The vertical singlet–triplet gap of phenothiazine, by partitioning

Phenothiazine, C₁₂H₉NS, has the SMILES c1ccc2c(c1)Nc1ccccc1S2, whose order numbers its heavy atoms. It is held planar, with these (y, z) in Å and their images under y → −y: C1 (3.67, −0.70), C2 (3.80, 0.69), C3 (2.65, 1.48), C4 (1.37, 0.91), C5 (1.25, −0.49), C6 (2.40, −1.28), N7 (0, −1.11), S14 (0, 1.99). Hydrogens lie on the outer bisectors, with C–H = 1.09 Å and N–H = 1.01 Å. Ĥ is the Coulomb Hamiltonian of 8 of its 16 valence π electrons (96 electrons in all are frozen) in 8 orbitals: π₅² π₆² π₇² π₈² of Hartree–Fock (RHF) in 6-31G, and the lowest 4 of the 6 virtual π combinations closest to the STO-3G space. Its rounded integrals define a finite-basis problem, not the continuum one. Energies are in mEh, with totals counted from E(RHF) = −911.394 Eh. The Fock levels are π₅ −354 (16% each on C13 and C4), π₆ −350 (17% each on C11 and C2), π₇ −309 (15% each on C6 and C9), π₈ −249 (24% on S14), π₉ 200, π₁₀ 218 (17% each on C12 and C3), π₁₁ 227 (14% each on C12 and C3) and π₁₂ 263 (16% each on C11 and C2). Percentages are uncertified weights of orbitals on atoms and, below, of vectors in excitations i → a of the RHF determinant (only the largest are listed). The active orbitals are then relaxed to minimize the mean energy of the two states below (CASSCF), and keep their names.

Bound G = E(triplet) − E(singlet) between the lowest states of each spin in these orbitals (labels in C₂v), from growing sets of perturbatively selected configurations. Bounds are rounded outwards. Widths are taken from the printed bounds; other table entries, intermediate steps and diagnostics use unrounded values.

As an exception, the bounds on G come from the printed bounds on the two energies. The Ritz bound U is rounded up.

Each set starts from the heaviest configuration in its spin's lowest state, as found by an untimed diagonalization. The kept configurations give a Ritz bound U, with residual r. Replacing Ĥ's block among the others by anything smaller gives a lower bound, as a small Schur complement. Two choices are a flat floor q, and a scaled diagonal U + κ(D − U), with D each configuration's mean energy. The best q and κ are found from that whole block, and proved by Cholesky factorizations. For small r, the scaled bound is usually about U − e₂/κ, where e₂ = Σr²/(D − U) is the second-order correction.

The singlet (900 ¹A₁ states) starts from RHF's occupations. Its largest second-order terms are 4.40 (π₆ π₈ → π₉ π₁₂), 4.35 (π₅ π₆ → π₉ π₁₀) and 3.84 (π₅ π₇ → π₁₀ π₁₁). With a residual norm of 201.31 and q = 178, the flat bound is 89.23 − √(88.77² + 201.31²) ≈ −130.8.
kept | ms | U | ‖r‖ | q | flat bound | e₂ | κ | scaled bound | state that limits κ
1 | 310 | 0.5 | 201 | 178 | −130.8 | 62.2 | 0.42 | −106.0 | 10% π₇ π₈ → π₉ π₁₀
5 | 640 | −7.5 | 188 | 179 | −125.8 | 53.4 | 0.44 | −100.9 | 8.5% π₇ π₈ → π₉ π₁₀
20 | 440 | −31.3 | 149 | 184 | −117.2 | 30.3 | 0.51 | −88.1 | 30% π₈ → π₁₁
77 | 300 | −58.0 | 70.6 | 190 | −87.9 | 4.23 | 0.54 | −67.0 | 27% π₈ → π₁₁
175 | 350 | −61.1 | 44.4 | 213 | −159.4 | 1.54 | 0.61 | −64.0 | 38% π₈ → π₁₁
408 | 700 | −62.64 | 18.0 | 595 | −63.20 | 0.233 | 0.66 | −63.03 | 8.6% π₇ π₈² → π₉ π₁₀ π₁₂
With 175 kept, the scaled bound is 1.1 under the uncertified −62.886, and the flat one 97. Plain U − e₂ is no bound: with 1 kept it gives −61.7, above that −62.886.

The triplet (1184 ³B₂ states) starts from π₈ → π₉. Left outside is a state that is 33% π₇ → π₁₀, too low for a useful κ. With a residual norm of 182.64 and q = 134, the flat bound is 151.25 − √(17.25² + 182.64²) ≈ −32.3.
kept | ms | U | ‖r‖ | q | flat bound | e₂ | κ | scaled bound | state that limits κ
1 | 300 | 168.5 | 183 | 134 | −32.3 | – | – | – | 33% π₇ → π₁₀
6 | 870 | 139.1 | 174 | 164 | −24.0 | 45.4 | 0.17 | 13.1 | 72% π₈ → π₁₀
24 | 900 | 132.3 | 168 | 166 | −43.5 | 42.0 | 0.21 | 8.8 | 68% π₈ → π₁₀
85 | 610 | 104.0 | 100 | 175 | −12.6 | 12.7 | 0.39 | 69.4 | 54% π₈ → π₁₀
221 | 690 | 93.4 | 60.1 | 344 | 75.1 | 3.61 | 0.46 | 84.1 | 15% π₇² → π₁₀ π₁₁
534 | 1200 | 89.7 | 26.7 | 396 | 86.8 | 0.603 | 0.57 | 88.5 | 18% π₅ π₇ → π₁₀²
With 221 kept, the scaled bound is 4.9 under the uncertified 89.029, and the flat one 14. Plain U − e₂ is no bound: with 6 kept it gives 93.7, above that 89.029. Ignoring the signs outside the kept 221, as Gershgorin's discs do, would cut κ from 0.46 to −0.86.

Factorizations show that no other symmetry of either spin in this space falls below its bound. Row by row, with the better lower bound, G lies in [−32.8, 274.5], [20.6, 240.0], [40.1, 220.4], [127.4, 171.0], [145.2, 157.4] and [151.14, 152.73]. The last is [4.112, 4.156] eV, with a width of 1.0% of the uncertified |G| = 151.9 mEh. In this space the singlet is lower, as row 2 is the first to show.